Sum-rule bounds on the polarizability of carbon disulfide

Carbon disulfide, CS₂, is linear, in the order S–C–S along z. It has S–C = 1.56 Å. Ĥ is the Coulomb Hamiltonian of 10 electrons (28 more are frozen) in 10 orbitals: 5σu² 2πu⁴ 2πg⁴ of Hartree–Fock (RHF) in aug-cc-pVDZ, and the 5 virtual combinations spanning their coupled response to an electric field along z. Its rounded integrals define a finite-basis problem, not the continuum one. Energies are in Eh, with totals counted from E(RHF) = −832.931 Eh. The Fock levels are 5σu −0.584 (77% on S), 2πu −0.526 (57% on S), 2πg −0.375 (100% on S), v₁ 0.050, v₂ 0.212 and v₃ 0.324. Percentages are uncertified weights of orbitals on sets of like atoms and, below, of vectors in excitations i → a of the RHF determinant (only the largest are listed).

ψ is the lowest of 2584 ¹Ag states (in D₂h). An excited state n, at ω above it, has strength s = |⟨n|Z|ψ⟩|², where Z sums the electrons' coordinates. Bound α_zz = 2Σs/ω in atomic units, from the sums m_k = Σsωᵏ, which are expectation values in ψ, and a sharp floor under ω. Bounds are rounded outwards. Widths are taken from the printed bounds; other table entries, intermediate steps and diagnostics use unrounded values.

Z takes ψ into 2484 excited ¹B₁u states, as 74% 2πg → v₁ and 15% 5σu → v₂. The lowest (93% 2πg → v₁) has ω ≥ Δ = 0.185. Both ψ and Δ come from an untimed diagonalization, and are then verified. The sums are m₀ = 15.2747, m₁ = 5.64990, m₂ = 2.49679 and m₃ = 1.42764. Putting every ω at Δ gives Unsöld's α_zz ≤ 2m₀/Δ = 30.549/0.185 ≈ 166. The mean is a₁ = m₁/m₀ = 0.36989, so by convexity α_zz ≥ 30.549/0.36989 ≈ 82.5. With the variance b₁² = m₂/m₀ − a₁² ≈ 0.02664, the worst case is a 2×2 matrix with elements a₁, b₁ and a* that has one level at Δ. That needs a* = 0.185 + 0.02664/(0.36989 − 0.185) ≈ 0.3291, so α_zz ≤ 30.549/(0.36989 − 0.02664/0.3291) ≈ 105.8. From m₃ the true element is a₂ ≈ 0.8688, and 30.549/(0.36989 − 0.02664/0.8688) ≈ 90.0 is a lower bound again. In general the sums through m_2k fix k Lanczos steps, and α_zz = 2m₀/(a₁ − b₁²/(a₂ − b₂²/…)). As the derivatives of 1/ω alternate in sign, this is too low when cut off after a_k (Gauss), and too high when closed by the a* that puts a pole at Δ (Radau):
k | a_k | b_k | a* | α_zz ≥ | ≤ | width/middle
1 | 0.3699 | 0.1632 | 0.3291 | 82.5 | 105.8 | 25%
2 | 0.8688 | 0.4082 | 0.4937 | 90.0 | 95.6 | 6.0%
3 | 1.251 | 0.4859 | 0.4966 | 91.5 | 92.9 | 1.5%
4 | 1.809 | 0.6187 | 0.4767 | 91.77 | 92.00 | 0.25%
5 | 2.179 | 0.7266 | 0.4952 | 91.797 | 91.831 | 0.037%
6 | 2.395 | 0.9998 | 0.7113 | 91.8010 | 91.8078 | 0.0074%

The 6 steps take 37 ms. At k = 2, Gauss puts the rounded strengths 14.03 at 0.321 and 1.25 at 0.917, and Radau 3.37 at 0.185, 11.44 at 0.393 and 0.46 at 1.155. The uncertified spectrum's main lines are 12.0 at 0.295 (91% 2πg → v₁) and 2.89 at 0.581 (93% 5σu → v₂). Radau's pole at Δ gives 38% of its bound, but that level is dark. The upper side has 68% of the unrounded slack. The oscillator strengths sum to 2m₁ = 11.3, against 10 active electrons, and Kirkwood's continuum formula 4m₀²/10 = 93.33 is no lower bound here: it exceeds the upper one.

For comparison, coupled Hartree–Fock with all electrons and all of aug-cc-pVDZ gives α_zz = 92.8 (uncertified). At a frequency ν < 0.185, 2/ω becomes 1/(ω − ν) + 1/(ω + ν). At k = 6, the ν² coefficient of α_zz lies in [958.9, 960.6], and α_zz(ν) in:
ν | k = 1 | k = 2 | k = 6
0.056 | [84.5, 113.5] | [92.8, 100.5] | [94.917, 94.931]
0.11 | [90.6, 146.9] | [101, 121] | [105.227, 105.282]
0.17 | [104, 503] | [124, 308] | [132.8, 134.0]

Changing S–C from 1.56 Å, with new orbitals:
S–C | Δ | m₀ | a₁ | b₁ | α_zz at k = 1 | at k = 6
1.40 Å | 0.206 | 13.62 | 0.3724 | 0.151 | [73.1, 89.1] | [79.0396, 79.0427]
1.80 Å | 0.151 | 18.11 | 0.3608 | 0.166 | [100, 138] | [116.626, 116.676]
2.10 Å | 0.130 | 19.95 | 0.3171 | 0.153 | [125, 177] | [147.84, 148.40]

So α_zz rises at each step from 1.40 Å to 2.10 Å.